A one-dimensional cluster A₂B₂C with contact forces

The real line holds two bosons A of mass 2, two bosons B of mass 1 and one particle C of mass 5. H = Σpᵢ²/2mᵢ + Σgᵢⱼδ(xᵢ − xⱼ) over ten pairs (ħ = 1), where g(AA) = −1, g(AB) = −3, g(AC) = −2, g(BB) = 1 and g(BC) = 0. Is A₂B₂C stable, and where is the bottom E of its spectrum?

Decimal bounds, including those on the margin of stability, are rounded outwards (lower ones down, upper ones up). Percentages come from the printed bounds.

A pair of reduced mass μ has the cusp exp(−κ|x|), with κ = −μg: κ(AA) = 1 × 1 = 1, κ(AB) = 3 × 2/3 = 2, κ(AC) = 2 × 10/7 = 20/7, κ(BB) = −1 × 1/2 = −1/2 and κ(BC) = 0 × 5/6 = 0. So A₂ is bound at −½ × 1 × 1 = −1/2, AB is bound at −½ × 2 × 3 = −3 and AC is bound at −½ × 20/7 × 2 = −20/7.

Hall–Post: the internal kinetic energy is the sum of the pairs' relative ones with weights (mᵢ + mⱼ)/11, and each weight divides that pair's energy. Dropping the BB repulsion leaves E ≥ −(1/2)/(4/11) − 4 × 3/(3/11) − 2 × (20/7)/(7/11) = −21307/392 ≥ −54.3546.

Barta: E is at least the least Hψ/ψ of any positive ψ. The product ψ of the ten cusps cancels every δ, and decays in each gap at the rate a = Σκ of the pairs spanning it. With vᵢ = −∂ᵢ ln ψ/mᵢ, the 16 orderings up to reflection have
ordering | a | v | Hψ/ψ = −Σ½mv² | probability, rounded to sum to 1
AABBC | 55/7, 96/7, 129/14, 40/7 | −55/14, −41/14, 9/2, 7/2, 8/7 | −8531/196 | 0.0202
AABCB | 55/7, 96/7, 129/14, 7/2 | −55/14, −41/14, 9/2, 8/7, 7/2 | −8531/196 | 0.0330
AACBB | 55/7, 96/7, 8, 7/2 | −55/14, −41/14, 8/7, 9/2, 7/2 | −8531/196 | 0.0381
ABABC | 55/7, 103/14, 129/14, 40/7 | −55/14, 1/2, −13/14, 7/2, 8/7 | −5059/196 | 0.0377
ABACB | 55/7, 103/14, 129/14, 7/2 | −55/14, 1/2, −13/14, 8/7, 7/2 | −5059/196 | 0.0616
ABBAC | 55/7, 103/14, 55/7, 40/7 | −55/14, 1/2, −1/2, 15/14, 8/7 | −3939/196 | 0.0442
ABBCA | 55/7, 103/14, 55/7, 55/7 | −55/14, 1/2, −1/2, 0, 55/14 | −6099/196 | 0.0322
ABCAB | 55/7, 103/14, 103/14, 7/2 | −55/14, 1/2, 0, 27/14, 7/2 | −4979/196 | 0.0771
ABCBA | 55/7, 103/14, 103/14, 55/7 | −55/14, 1/2, 0, −1/2, 55/14 | −6099/196 | 0.0172
ACABB | 55/7, 55/7, 8, 7/2 | −55/14, 0, −1/14, 9/2, 7/2 | −6211/196 | 0.0664
ACBAB | 55/7, 55/7, 103/14, 7/2 | −55/14, 0, 1/2, 27/14, 7/2 | −4979/196 | 0.0722
BAABC | 7/2, 103/14, 129/14, 40/7 | −7/2, −27/14, −13/14, 7/2, 8/7 | −3939/196 | 0.0847
BAACB | 7/2, 103/14, 129/14, 7/2 | −7/2, −27/14, −13/14, 8/7, 7/2 | −3939/196 | 0.1382
BABAC | 7/2, 103/14, 55/7, 40/7 | −7/2, −27/14, −1/2, 15/14, 8/7 | −2819/196 | 0.0993
BACAB | 7/2, 103/14, 103/14, 7/2 | −7/2, −27/14, 0, 27/14, 7/2 | −3859/196 | 0.0866
BBAAC | 7/2, 8, 55/7, 40/7 | −7/2, −9/2, 1/14, 15/14, 8/7 | −4051/196 | 0.0913
The least value, in AABBC, AABCB and AACBB, proves E ≥ −8531/196 ≥ −43.5256. The probabilities go as 1/Πa, halved for ABCBA and BACAB with no separate mirror image, and averaging with their unrounded values gives E ≤ −24.3591.

The v need not be a gradient. Squaring ∂ᵢ + mᵢvᵢ proves E ≥ −max Σ½mv² whenever the separation speeds of two neighbours, before and after their exchange, add up to at least −2g: 2 for AA, 6 for AB, 4 for AC, −2 for BB and 0 for BC. The optimum rounds to this, with v reversed and negated in mirror images.
ordering | v | Σ½mv²
AABBC | −3.14, −2.14, 3.44, 2.44, 0.93 | 25.49505
AABCB | −3.13, −2.13, 3.48, 0.92, 2.43 | 25.45745
AACBB | −3.13, −2.13, 0.91, 3.47, 2.47 | 25.47495
ABABC | −3.97, −0.8, −0.38, 3.25, 1.26 | 25.47555
ABACB | −3.93, −0.87, −0.48, 1.28, 3.27 | 25.4962
ABBAC | −4.12, −0.41, −1.41, 0.96, 1.62 | 25.5351
ABBCA | −3.66, 0.49, −0.51, 0.1, 3.44 | 25.5043
ABCAB | −3.65, −0.03, −0.15, 2.09, 3.94 | 25.5091
ABCBA | −3.54, 0.61, 0, −0.61, 3.54 | 25.4353
ACABB | −3.31, −0.39, 0.57, 4.19, 3.19 | 25.52735
ACBAB | −3.48, −0.28, −0.16, 2.22, 4.07 | 25.53005
BAABC | −4.67, −1.84, −0.84, 3.51, 1.31 | 25.44595
BAACB | −4.75, −1.81, −0.81, 1.29, 3.49 | 25.46375
BABAC | −4.73, −2.44, −0.74, 0.91, 1.71 | 25.5522
BACAB | −4.28, −1.9, 0, 1.9, 4.28 | 25.5384
BBAAC | −3.74, −4.74, −0.44, 0.56, 1.64 | 25.4588
In BAACB, for instance, BA has 2.94 + 3.06 = 6 with ABACB, AA has 2 × 1 = 2, AC has 2.1 + 1.9 = 4 with BACAB and CB has 2.2 − 2.2 = 0 with BAABC. Hence E ≥ −25.5522.

For an upper bound, let the rate in a gap depend freely on the two groups that it separates: a = 7.4 for A–AB₂C, 3.8 for B–A₂BC, 6.8 for C–A₂B₂, 12.5 for A₂–B₂C, 7.9 for AB–ABC, 8.5 for AC–AB₂, 7.9 for B₂–A₂C and 9.6 for BC–A₂B.
ordering | probability | v | Σ½mv² | contacts Σga
AABBC | 0.0236 | −3.7, −2.55, 2.9, 2.8, 1.36 | 32.94 | −7.4 − 37.5 + 9.6 = −35.3
AABCB | 0.0422 | −3.7, −2.55, 2.9, 1.16, 3.8 | 34.98 | −7.4 − 37.5 = −44.9
AACBB | 0.0512 | −3.7, −2.55, 0.92, 4.1, 3.8 | 37.93 | −7.4 − 25 + 3.8 = −28.6
ABABC | 0.0373 | −3.7, −0.5, −0.85, 2.8, 1.36 | 23.08 | −22.2 − 23.7 − 28.8 = −74.7
ABACB | 0.0667 | −3.7, −0.5, −0.85, 1.16, 3.8 | 25.12 | −22.2 − 23.7 − 19.2 = −65.1
ABBAC | 0.0421 | −3.7, −0.5, −0.6, 0.85, 1.36 | 19.34 | −22.2 + 7.9 − 25.5 − 13.6 = −53.4
ABBCA | 0.0387 | −3.7, −0.5, −0.6, 0.22, 3.7 | 27.81 | −22.2 + 7.9 − 14.8 = −29.1
ABCAB | 0.0811 | −3.7, −0.5, 0, 2.05, 3.8 | 25.24 | −22.2 − 15.8 − 11.4 = −49.4
ABCBA | 0.0208 | −3.7, −0.5, 0, 0.5, 3.7 | 27.63 | −22.2 − 22.2 = −44.4
ACABB | 0.0754 | −3.7, −0.22, 0.3, 4.1, 3.8 | 29.53 | −14.8 − 17 − 23.7 + 3.8 = −51.7
ACBAB | 0.0754 | −3.7, −0.22, 0.6, 2.05, 3.8 | 25.41 | −14.8 − 23.7 − 11.4 = −49.9
BAABC | 0.0726 | −3.8, −2.05, −0.85, 2.8, 1.36 | 20.69 | −11.4 − 7.9 − 28.8 = −48.1
BAACB | 0.1299 | −3.8, −2.05, −0.85, 1.16, 3.8 | 22.73 | −11.4 − 7.9 − 19.2 = −38.5
BABAC | 0.0820 | −3.8, −2.05, −0.6, 0.85, 1.36 | 16.95 | −11.4 − 23.7 − 25.5 − 13.6 = −74.2
BACAB | 0.0790 | −3.8, −2.05, 0, 2.05, 3.8 | 22.85 | −11.4 − 15.8 − 15.8 − 11.4 = −54.4
BBAAC | 0.0820 | −3.8, −4.1, −0.3, 0.85, 1.36 | 21.06 | 3.8 − 23.7 − 8.5 − 13.6 = −42
The unrounded entries give E ≤ −24.8413, and sums of 3, 8 and 24 such functions, with identical particles told apart and then symmetrized, give −24.9259, −25.0670 and −25.1135 (4.0 s).

Against E ≤ −25.1135, relative gaps are 116% for Hall–Post, 73% for Barta and 1.5% for the unrounded v, whose bound is −25.4951 (50 ms). Dropping the BB repulsion lowers that to −27.170. Uncertified, the optimum's multipliers (and the trial state) give probability 0.118 (0.124) to BAACB, 0.085 (0.084) to ABCAB and 0.086 (0.082) to ACABB, the trial state's three likeliest orderings, while ⟨δ⟩ is 3.16 (3.16) for AA, 2.78 (2.75) for AB, 3.98 (3.95) for AC, 1.52 (1.61) for BB and 2.14 (2.25) for BC.

The same bound on the fragments gives thresholds of at least −17.1345 for B + A₂BC, at least −15.8556 for C + A₂B₂, at least −9.2546 for AB + ABC, at least −8.8286 for A + AB₂C, at least −8.4162 for BC + A₂B, at least −8.1945 for AC + AB₂, at least −7.6747 for B₂ + A₂C and −1/2 for A₂ + B₂C. So A₂B₂C is stable, by at least 7.9790, or about 32% of |E|.